Quenched free energy of a disordered three-leg Ising ladder

Ising spins ± sit on an infinite three-leg ladder. A step adds a row of three, with weight x for each equal pair along a leg, u if its first two spins are equal and v if its last two are. Steps are independently of type A with (u, v) = (1, 5) or B with (u, v) = (5, 1), with probabilities 4/5 and 1/5, and x = 4 throughout. Bound γ = lim ⟨ln Z⟩/N = −βf per step.

Bounds are rounded outwards (lower ones down, upper ones up), as are the least and greatest ratios below. Gaps come from the printed numbers.

The state is the last row up to reversal of all spins, +++, ++−, +−− or +−+. From the old state (row) to the new (column), the transfer matrices are A = [325 20 100 20; 100 65 100 20; 100 20 325 20; 100 20 100 65] and B = [325 100 20 20; 100 325 20 20; 100 100 65 20; 100 100 20 65].

By Jensen, averaging Z itself bounds γ from above: (4/5)A + (1/5)B = [325 36 84 20; 100 117 84 20; 100 36 273 20; 100 36 84 65] has top eigenvalue 428.0095, so γ ≤ 6.0592. Multiplying each type's matrix by some c > 0 only adds ⟨ln c⟩ to γ, but can improve this annealed bound (Morita). Annealing shifts the types' frequencies to 0.827 and 0.173, and c = (6, 7) counters that. It gives [2015 236 508 124; 620 767 508 124; 620 236 1651 124; 620 236 508 403], with eigenvalue 2642.5101, and subtracting (4/5) ln 6 + (1/5) ln 7 leaves γ ≤ 6.0569. Such weights on runs of 2, 3 and 4 steps give 6.056319, 6.0562669 and 6.0562597. From below, ln Z is convex in the entries' logarithms, so each entry may be replaced by its geometric mean: [325 27.5946 72.4780 20; 100 89.6824 72.4780 20; 100 27.5946 235.553 20; 100 27.5946 72.4780 65] has eigenvalue 403.1443, and γ ≥ 5.9992.

End the product of matrices with the column e = (2, 1, 2, 1), which doesn't change γ. A step M after the k steps W multiplies Z by a weighted mean of the ratios of WMe's components to We's, whatever came earlier. So the mean logarithms of the least and greatest ratio bound γ.
k = 0: Ae = (890, 485, 890, 485): 445 to 485; Be = (810, 585, 450, 405): 225 to 585. So (4/5) ln 445 + (1/5) ln 225 ≤ γ ≤ (4/5) ln 485 + (1/5) ln 585, or 5.961 ≤ γ ≤ 6.222.
k = 1: AAe = (397650, 219225, 397650, 219225): 446.797 to 452.011; ABe = (328050, 172125, 247050, 164025): 277.584 to 368.596; BAe = (365250, 274125, 205050, 186825): 450.925 to 468.590; BBe = (338850, 288225, 176850, 174825): 393 to 6405/13. The unrounded ratios give (16/25) ln(39765/89) + (4/25) ln(24705/89) + (4/25) ln(12175/27) + (1/25) ln 393 ≤ γ ≤ (16/25) ln(43845/97) + (4/25) ln(32805/89) + (4/25) ln(18275/39) + (1/25) ln(6405/13), or 6.022 ≤ γ ≤ 6.091.
k = 2: AAAe = (177770250, 98164125, 177770250, 98164125): 447.052 to 447.778; AABe = (138044250, 71978625, 119819250, 71614125): 301.318 to 347.151; ABAe = (148430250, 78584625, 112385250, 74656125): 452.462 to 4109/9; ABBe = (137072250, 73801125, 100622250, 68698125): 407.295 to 7289/17; BAAe = (163496250, 123350625, 91919250, 83890125): 447.628 to 449.980; BABe = (132050250, 96967125, 69356250, 65620125): 338.240 to 361.534; BBAe = (153956250, 133453125, 81002250, 80182125): 454.349 to 463.018; BBBe = (145982250, 134591625, 77699250, 77608125): 430.816 to 466.968. The unrounded ratios give 6.042 ≤ γ ≤ 6.069.

Gaps are relative to the plain annealed bound's excess over the last row's midpoint, 0.0029.
k | sequences | γ ≥ | γ ≤ | gap | time
2 | 8 | 6.042 | 6.069 | 931% | <0.01 s
3 | 16 | 6.050 | 6.061 | 379% | <0.01 s
4 | 32 | 6.0534 | 6.0583 | 169% | <0.01 s
5 | 64 | 6.0549 | 6.0572 | 79% | <0.01 s
6 | 128 | 6.05567 | 6.05666 | 34% | <0.01 s
7 | 256 | 6.05599 | 6.05645 | 16% | <0.01 s
8 | 512 | 6.05613 | 6.05635 | 7.6% | <0.01 s
10 | 2,048 | 6.056232 | 6.056276 | 1.5% | 0.01 s
12 | 8,192 | 6.0562527 | 6.0562617 | 0.31% | 0.06 s
14 | 32,768 | 6.0562569 | 6.0562589 | 0.069% | 0.2 s
16 | 131,072 | 6.05625782 | 6.05625821 | 0.013% | 0.9 s

The periodic chain AABAA grows at 6.0438 per step, below γ. Long pure stretches, with eigenvalues 255 + 30√41 and 255 + 30√41, give 6.1028, above γ.